A spin-7 Bose gas with collision energies 6, 4, 8, 0, 7, 7, 7, 1: bounds for all particle numbers

N bosons of spin f = 7 share one spatial mode, so each has 15 states. With n_F the number of pairs of total spin F = 0, 2, 4, 6, 8, 10, 12, 14,
H = 6 n₀ + 4 n₂ + 8 n₄ + 7 n₈ + 7 n₁₀ + 7 n₁₂ + n₁₄.
Bound the ground-state energy E_N for every N, and the energy per pair e = lim 2E_N/N².

After allowing for any numerical error, bounds are rounded outwards (lower ones down, upper ones up), and the certificate's constant and x_F terms down. Gaps and percentages come from the printed numbers.

The energy per pair is linear in the fractions x_F of pairs with each F, and any condensate bounds it from above. In one Zeeman state the x_F are squared Clebsch–Gordan coefficients, and the energies are about 1 for |7⟩, 3.889 for |6⟩, 4.573 for |5⟩, 4.890 for |4⟩, 3.549 for |3⟩, 4.512 for |2⟩, 4.250 for |1⟩ and 4.350 for |0⟩. The lowest has x = (0, 0, 0, 0, 0, 0, 0, 1). Among all superpositions of two Zeeman states, the following have the two lowest interior minima. The state √p |4⟩ + √(1 − p) |2⟩ has at most (1687/345) p² + 4.511896 (1 − p)² + 3.033009 p(1 − p), which is at most 3.10309 at p = 0.47. The state √p |6⟩ + √(1 − p) |5⟩ has (35/9) p² + (343/75) (1 − p)² + (14/3) p(1 − p), which is 595/183 ≤ 3.25137 at p = 36/61. A search over all 15 amplitudes finds nothing below the best of these, so e ≤ 1.00000, with x ≈ (0, 0, 0, 0, 0, 0, 0, 1.000).

For k = 1, …, 14, the rank-k multipole's square, N + 2 Σ R_k(F) n_F with the 6j symbol R_k(F) = 15{7 7 F; 7 7 k}, isn't negative. So G_k = Σ R_k(F) x_F ≥ −1/(N − 1), which tends to 0. Minimizing over the x_F under such conditions bounds e from below. Start from e ≥ 0 at x₆ = 1, and each time impose the violated one that gains most. Only the closest runners-up are named, and bounds come from the unrounded minima.
1. G₁₀ ≈ x₀ − 0.5065 x₂ + 0.3929 x₄ − 0.3331 x₆ + 0.2083 x₈ + 0.2637 x₁₀ + 0.0296 x₁₂ + 0.0003 x₁₄ is −0.333 there. Imposing G₁₀ ≥ 0 gives e ≥ 0.99908, at x₆ ≈ 0.001 and x₁₄ ≈ 0.999. In its place, G₇ (which was −0.36) would give 0.94712, G₄ (which was −0.43) would give 0.62516 and G₁ (which was −0.63) would give 0.41666.
All 14 now hold. As Σ x_F = 1,
6 x₀ + 4 x₂ + 8 x₄ + 7 x₈ + 7 x₁₀ + 7 x₁₂ + x₁₄ ≥ 0.999081 + 3 G₁₀ + 2.000919 x₀ + 4.520553 x₂ + 5.822143 x₄ + 0.000353 x₆ + 5.376145 x₈ + 5.209689 x₁₀ + 5.91219 x₁₂,
so for every N, 0.999081 N(N − 1) − 3 N ≤ 2E_N ≤ N(N − 1). This certificate is rounded.

Unrounded, the best condensate has, for k ≤ 8, G₁ ≈ 0.88, G₂ ≈ 0.67, G₃ ≈ 0.45, G₄ ≈ 0.26, G₅ ≈ 0.13, G₆ ≈ 0.055, G₇ ≈ 0.020, G₈ ≈ 0.0061. Its excess of 0.000919 over 0.999081 comes from the certificate's terms (multiplier times value in the unrounded state), led by 3·0.000306 for G₁₀ (100%).

Any q of the bosons have at least the q-particle ground energy, so that energy per pair also bounds e. It can be taken for the plain H, or after subtracting the best multiples of the G_k.
q | levels | e ≥, plain | e ≥, with G_k | gap | time
2 | 8 | 0.00000 | 0.99908 | 0.025% | 2 ms
3 | 32 | 0.99999 | 0.99999 | 0.00027% | 40 ms
4 | 126 | 0.99999 | 0.99999 | 0.00027% | 80 ms
Gaps are shares of 71/15 − 1.00000, the gain over the mean pair energy. So 0.99999 ≤ e ≤ 1.00000, with the lower bound from the row q = 3, whose own certificate isn't printed.

At finite N, the bounds on E_N are:
N | ≥ (same certificate) | ≥ (linear program at this N) | ≤ (diagonalization) | ≤ (condensate)
4 | −0.1 | 1.1 | 6.0 | 6.0
5 | 2.4 | 2.9 | 10.0 | 10.0
6 | 5.9 | 6.3 | 15.0 | 15.0
8 | 15.9 | 16.0 | 28.0 | 28.0